Saturation field of competing exchange on the Kekulé honeycomb lattice, J = (1, −1)

Spins 1/2 sit on the infinite Kekulé honeycomb lattice. Its 2D cell has six sites (A1 to A6), and A6(0,−1) is A6 shifted by (0,−1) cells. Each cell's nine bonds form two symmetry classes:
class 1, J₁ = 1: A1–A2, A1–A4, A2–A3, A3–A6, A4–A5, A5–A6 (making hexagons)
class 2, J₂ = −1: A1–A6(0,−1), A2–A5(1,−1), A3–A4(1,0) (making dimers)
H = Σ J Sᵢ·Sⱼ − h Σ Sᶻᵢ counts each bond once, with ħ = 1. Bound h*, the least h at which the fully polarized state is a ground state.

Bounds are rounded outwards (lower ones down, upper ones up), and a tiny safety margin can shift even round values. Gaps come from the printed bounds.

Let p₁, p₂ average the singlet projector Π = 1/4 − S·S by class, and n average ν = 1/2 − Sᶻ. A cell's energy exceeds the polarized state's by −6p₁ + 3p₂ + 6hn. Since 0 ≤ Πᵢⱼ ≤ νᵢ + νⱼ, and the antiferromagnetic couplings sum to 2 at A1, h* ≤ 2.

Give a magnon, or one flipped spin, the amplitudes u = −2, 2, −1, 1, −2, 2 on A1, A2, A3, A4, A5, A6, changing sign with each step along the second axis. A bond's Π is then (Δu)²/2, and by class Σ(Δu)² is 4 × 3² + 2 × 4² = 68 and 4. So h* ≥ (68 − 4)/(2 × 18) = 16/9 > 1.777.

This optimized state lies below the polarized one for h under its entry, by interval arithmetic.
state | h* ≥
one magnon, with Bloch phases (120°, −120°) per cell | 1.822
A search for compact bound states of two, three or four magnons found none that beats one magnon.

Spread the coefficients of −6p₁ + 3p₂ + 6hn over a cluster to make an operator W, perhaps with added terms whose weights cancel over equivalent places. If W ≥ 0, then summing its symmetry copies shows that no state lies below the polarized one, so h* ≤ h. Here are two of 18 clusters tried with tuned weights, each the best trade-off of bound and simplicity in its size range:
I, a class-2 bond with one of its four neighbours: A1, A6(0,−1), A4
II, a hexagon: A1, A4, A3(−1,0), A2(−1,0), A5(0,−1), A6(0,−1)
The table has the best h at which a search by Newton's method certified each, to 0.001, with the number of free weights in brackets.
cluster | sites | equal weights | tuned weights | added pair terms | added three-site terms | gap relative to 1.822 | seconds
I | 3 | 2.735 | 2.001 (2) | none free | not run | 9.8% | 0.2
II | 6 | 1.823 | none free | none free | none free | 0.055% | 0.1

At h = 1.83, number the sites of II from 1 to 6 and share out these weights evenly:
Π, class 1, total −6: −6 over 1–2, 3–4, 5–6
Π, class 2, total 3: 3 over 1–6, 2–3, 4–5
ν, total 10.98: 10.98 over 1, 2, 3, 4, 5, 6
With 1 to 6 flipped spins, W's lowest levels are 0.0071, 0.073, 0.13, 3.7, 7.3, 11. Interval Cholesky factorization proves W ≥ 0.0071 outside the polarized state, where it vanishes, so h* ≤ 1.83. The table's 1.823 comes from a separate certificate at that h, with equal weights.

The best upper bound is the table's entry for II with equal weights, whose certificate isn't printed. So 1.822 ≤ h* ≤ 1.823. The two sides are only 0.001 apart.